The first gap of a non-separable three-dimensional optical lattice, without searching the zone

An atom in the infinite continuum has H = −(∂x² + ∂y² + 1.5∂z²) + V, of period 2π in each coordinate, with

V = −1.5 C₁ − 1.5 C₂ − 1.5 C₃ + C₄ − C₅ − C₆
C₁ = cos x
C₂ = cos y
C₃ = cos z
C₄ = cos x cos y
C₅ = cos x cos y cos z
C₆ = cos x cos 2y cos z

All quantities are dimensionless, and Eₙ(k) is the nth Bloch level. Bound Δ = min E₂(k) − max E₁(k).

Bounds are rounded outwards (lower ones down, upper ones up). Percentages and bounds on Δ come from the printed numbers.

First compare with separable potentials. For factors in [−1, 1], a product falls short of 1 by at most the sum of their shortfalls, and is at most the mean of their squares. Both bounds are exact at the origin:

−1 + cos x + cos y ≤ C₄ ≤ 1/2 + (1/4) cos 2x + (1/4) cos 2y
−2 + cos x + cos y + cos z ≤ C₅ ≤ 1/2 + (1/6) cos 2x + (1/6) cos 2y + (1/6) cos 2z
−2 + cos x + cos 2y + cos z ≤ C₆ ≤ 1/2 + (1/6) cos 2x + (1/6) cos 4y + (1/6) cos 2z
V ≥ V₋ = −2 − 0.5 cos x − (1/3) cos 2x − 0.5 cos y − (1/6) cos 2y − (1/6) cos 4y − 1.5 cos z − (1/3) cos 2z
V ≤ V₊ = 4.5 − 3.5 cos x + 0.25 cos 2x − 2.5 cos y − 0.75 cos 2y − 3.5 cos z

Their bands are sums of one-dimensional bands, whose edges are periodic or antiperiodic levels. Leaving out the constants:

axis | V₋: band 1 starts above | V₋: band 2 starts above | V₊: band 1 ends below
x | −0.154 | 0.490 | −2.137
y | −0.132 | 0.481 | −1.766
z | −0.638 | 0.968 | −1.977

So E₁ ≤ 4.5 − 2.137 − 1.766 − 1.977 = −1.38 and, exciting along y, E₂ ≥ −2 − 0.154 + 0.481 − 0.638 = −2.311. These bounds overlap, so they don't decide whether there is a gap.

Next put walls at x, y, z = ±π. Every Bloch state is allowed by free (Neumann) walls, and every state within hard (Dirichlet) walls obeys any Bloch condition. So at all k, E₂ is at least the second free level N₂, and E₁ at most the first hard level D₁. The box's states separate by parity. Term by term V ≥ −(1.5×1 + 1.5×1 + 1.5×1 + 1×1 + 1×1 + 1×1) = −7.5, and subdividing the cell proves V ≥ v = −5.51.

The factor cosⁿ(x/2) vanishes on the walls, and has ⟨−∂x²⟩ = n²/(8n − 4) and ⟨cos hx⟩ = n!²/[(n − h)!(n + h)!]. The product with n = 3, 4 and 3 has kinetic energy 9/20 + 4/7 + 27/40, and ⟨C₁⟩ = 3/4, ⟨C₂⟩ = 4/5, ⟨C₃⟩ = 3/4, ⟨C₄⟩ = 3/5, ⟨C₅⟩ = 9/20 and ⟨C₆⟩ = 9/40. So D₁ ≤ −1.828.

N₂ is the least of the second all-even free level and the other parities' lowest ones.

In large bases of sines and cosines, Ritz's method and a Schur complement, with V ≥ −5.51 on the omitted functions, give:

walls | first function | its energy | lowest level | second level
free | 1 | 0 | [−1.971, −1.970] | [−0.046, −0.045]
free | sin(z/2) | 1.125 | [−0.130, −0.129] | –
free | sin(y/2) | 1 | [−0.572, −0.571] | –
free | sin(x/2) | 1 | [−0.67664, −0.67663] | –
free | sin(y/2) sin(z/2) | 2.125 | [0.641, 0.642] | –
free | sin(x/2) sin(z/2) | 2.125 | [0.605, 0.606] | –
free | sin(x/2) sin(y/2) | 2.25 | [0.666, 0.667] | –
free | sin(x/2) sin(y/2) sin(z/2) | 3.5 | [2.105, 2.106] | –
hard | cos(x/2) cos(y/2) cos(z/2) | −1.25 | [−1.92263, −1.92262] | –

So N₂ ≥ −0.67664, from the sin(x/2) level, D₁ ≤ −1.92262, and Δ ≥ 1.24598. Conversely, E₂ ≤ −0.67663 at k = (1/2, 0, 0) and E₁ ≥ −1.92263 at (1/2, 1/2, 1/2), so Δ ≤ 1.24600. Reflected in the walls, a box's states are Bloch states, and here the walls lose nothing within the precision. Smaller bases, with at least one function for each level, fall short of that upper bound on Δ as follows.

kinetic energy up to | free functions | N₂ ≥ | D₁ ≤ | Δ ≥ | relative shortfall | time
1 | 10 | −4.75 | −1.24 | −3.51 | 382% | 0.2 s
2.5 | 28 | −3.42 | −1.24 | −2.18 | 275% | 0.3 s
5 | 65 | −1.04 | −1.78 | 0.74 | 41% | 88 ms
10 | 158 | −0.681 | −1.913 | 1.232 | 1.1% | 0.2 s
20 | 400 | −0.67666 | −1.92245 | 1.24579 | 0.017% | 0.2 s
40 | 1050 | −0.67664 | −1.92262 | 1.24598 | 0.0016% | 0.5 s

Moving one pair of walls to 0 and 2π gives N₂ ≥ −1.957 and D₁ ≤ −0.607 for x; N₂ ≥ −1.958 and D₁ ≤ −0.485 for y; N₂ ≥ −1.948 and D₁ ≤ −0.022 for z. Each of these fails to separate the bands.